Proving the ground-state spin of a six-site cluster with eight bonds as a hopping varies

The six sites have one orbital each, and the eight bonds are 1–2–3–4–5, 1–5, 1–6, 2–6 and 3–6. The Hamiltonian is H = −t Σ hᵢⱼ + U Σ nᵢ↑nᵢ↓, where hᵢⱼ = Σσ (c†ᵢσ cⱼσ + h.c.) hops along a bond. Here t = 1 and U = 4, so energies are in units of t.

Let H(λ) be this Hamiltonian with the hopping on 4–5 multiplied by λ. E(S) is the finite model's lowest energy with four electrons and total spin S. Which spin is lowest at each point of 0.2 ≤ λ ≤ 2?

Lower bounds are rounded down, intervals where the spin is proved are rounded inwards, and those that contain a crossing outwards. Percentages come from the printed intervals.

Values on a grid prove nothing in between, but each E is a minimum of functions linear in λ, and so is concave. It therefore lies above the chord through any two lower bounds, between their points, and below the straight line ⟨H(λ)⟩ of any one trial state, whose slope is that state's hopping energy on the scaled bonds per unit λ. The lower bounds below come from verified Cholesky factorizations (the numbers of multiplets are 105 for S = 0 and 105 for S = 1; 0.1 s in all), and the lines from the lowest state at each point, rounded upwards.

λ | E(0) ≥ | line above E(0) | E(1) ≥ | line above E(1) | other spins ≥
0.2 | −5.5749 | −5.6813 + 0.5329λ | −5.5460 | −5.4739 − 0.3597λ | −2.9790
0.24 | −5.5547 | −5.6691 + 0.4773λ | −5.5606 | −5.471 − 0.3731λ | −2.9959
0.5 | −5.4918 | −5.4713 − 0.0408λ | −5.6690 | −5.4385 − 0.4607λ | −3.1183
1 | −5.8162 | −4.683 − 1.1331λ | −5.9411 | −5.3151 − 0.6258λ | −3.4094
1.2 | −6.0649 | −4.4606 − 1.3368λ | −6.0725 | −5.2462 − 0.6884λ | −3.5428
1.212 | −6.0810 | −4.4493 − 1.3462λ | −6.0808 | −5.2418 − 0.6921λ | −3.5511
2 | −7.2966 | −3.9494 − 1.6735λ | −6.7203 | −4.8528 − 0.9336λ | −4.1463

The lines above E(0) from λ = 1.212 and 2 meet at λ ≈ 1.52734, at a height of −6.5054. The nearest rival chord, under E(1), is at −6.3367 there and clears both ends too, so S = 0 on that whole interval. Between λ = 0.2 and 0.24, the chord under E(1) minus the line −5.6813 + 0.5329λ above E(0) goes from 0.02872 to −0.007196, which gives S = 0 from 0.2 up to 0.231. Between λ = 0.24 and 0.2, the chord under E(0) minus the line −5.471 − 0.3731λ above E(1) goes from 0.005844 to −0.02928, which gives S = 1 from 0.24 down to 0.2334. The points were chosen one at a time, each near the middle of a long stretch that was still open. Using every interval's chords and the lines from its two ends, they decide this much:

point added | proved | share of the range left open
0.2 and 2 | S = 0 on (0.2, 0.22) and (1.44, 2) | 68%
1 | S = 0 on (0.2, 0.22) and (1.36, 2); S = 1 on (0.62, 1.14) | 34%
0.5 | S = 0 on (0.2, 0.23) and (1.36, 2); S = 1 on (0.25, 1.14) | 13%
1.2 | S = 0 on (0.2, 0.23) and (1.215, 2); S = 1 on (0.246, 1.208) | 1.3%
0.24 | S = 0 on (0.2, 0.2328) and (1.2147, 2); S = 1 on (0.2334, 1.2086) | 0.37%
1.212 | S = 0 on (0.2, 0.2328) and (1.2119, 2); S = 1 on (0.2334, 1.2114) | 0.061%

The singlet and the triplet cross somewhere in 0.2328 ≤ λ ≤ 0.2334. At λ = 0.24 their lines' slopes are 0.4773 and −0.3731, so raising λ favours the triplet. The triplet and the singlet cross somewhere in 1.2114 ≤ λ ≤ 1.2119. At λ = 1.212 their lines' slopes are −0.6921 and −1.3462, so raising λ favours the singlet.